A Delsarte–Yudin test of an eigenspace embedding of the point graph of a generalized hexagon of order (2, 2) as a ground state of 1/r⁶ on S²⁶

N = 63 classical particles lie on the unit sphere in ℝ²⁷, and r is the chord between two. The energy E sums 1/r⁶ over all 1953 pairs, and E₀ is its minimum. The candidate is the vertices of the point graph of a generalized hexagon of order (2, 2), which is distance-regular with intersection array {6, 4, 4; 1, 1, 3}, projected on the eigenspace −1 of its adjacency matrix and normalized.

Bounds are rounded outwards (lower ones down, upper ones up). Unlike other decimals, differences from a bound (also as percentages) use its printed value, and shares of the slack are rounded so that they add up.

A vertex has 6, 24, 32 others at graph distances 1, 2, 3. The eigenvalue equation for the inner products t_i at distance i reads 6t₁ = −1, 1 + t₁ + 4t₂ = −t₁, t₁ + t₂ + 4t₃ = −t₂, so they are −1/6, −1/6, 1/8. Their squares sum to 7/3 over all vertices, which confirms the dimension 63/(7/3) = 27.

With t = x·y = 1 − r²/2, a pair has f(t) = 1/(2 − 2t)³. The zonal polynomials of S²⁶ are P₁ = t, P₂ = (27t² − 1)/26, P₃ = (29t³ − 3t)/26, P₄ = (899t⁴ − 174t² + 3)/728, … Decimals are calculated from unrounded values, and then rounded.
t | partners n | f | P₂ | P₃ | P₄
−1/6 | 30 | 27/343 | −1/104 | 79/5616 | −211/134784
1/8 | 32 | 64/343 | −37/1664 | −163/13312 | 293/425984
So E/N = ½ Σ n f = 1429/343. The candidate's structure factors S_k = 1 + Σ n P_k are S₁ = 0, S₂ = 0, S₃ = 3857/3744, S₄ = 350455/359424, so it's a 2-design. Any configuration's S_k are sums of squares, and for h = Σ c_k P_k,
2E/N = 63c₀ − h(1) + Σ n (f − h) + Σ_(k≥1) c_k S_k.
A bound needs h ≤ f and c₁, c₂, … ≥ 0.

Interpolating f at its own −1/6, −1/6, 1/8, 1/8 gives Newton coefficients 27/343, 486/2401, 9648/16807, 141696/117649, and h = 54626/352947 + 0.50163 P₁ + (280384/352947) P₂ + 1.0798 P₃. It proves E₀/N ≥ 3.609, and misses the candidate by (c₃S₃)/2 ≈ 0.56.

In an ideal 3-design, the 62 partners would have Σt = −1, Σt² = 4/3, Σt³ = −1. Gauss quadrature puts them at the roots of 105t² + 78t − 1, that is at −0.7555, 0.0126, with weights 2.32, 59.68. Let h touch f nearby. The divided differences of f at −2/3, −2/3, 0, 0 are
order 0: 27/1000, 27/1000, 1/8, 1/8
order 1: 243/5000, 147/1000, 3/8
order 2: 369/2500, 171/500
order 3: 729/2500
Newton's products expand as
t + 2/3 = 2/3 + P₁
(t + 2/3)² = 13/27 + (4/3) P₁ + (26/27) P₂
(t + 2/3)²t = 4/81 + (143/261) P₁ + (104/81) P₂ + (26/29) P₃
So h = 2173/15000 + (58749/145000) P₁ + (1937/3750) P₂ + (9477/36250) P₃. The slack f − h = (9/5000)(t + 2/3)²t²(267 − 404t + 162t²)/(1 − t)³ is nonnegative on [−1, 1). Hence E₀/N ≥ (63c₀ − h(1))/2 = (63 × 2173/15000 − 166/125)/2, and
3.899 ≤ E₀/N ≤ 4.167.

These bounds differ by 0.268, which is 30% of the 0.898 saved over random positions. Of the slack, 15.0% comes from t = −1/6, 34.5% from t = 1/8 and 50.5% from S₃. The candidate is not a ground state: numerical descent reaches a verified E/N ≤ 3.949, which is below the candidate's E/N by 0.217, or 81% of the gap. So 3.899 ≤ E₀/N ≤ 3.949.

Lower degrees give 3.69 (degree 1, contacts at −0.016) and 3.86 (degree 2, contacts at −1, 0.005).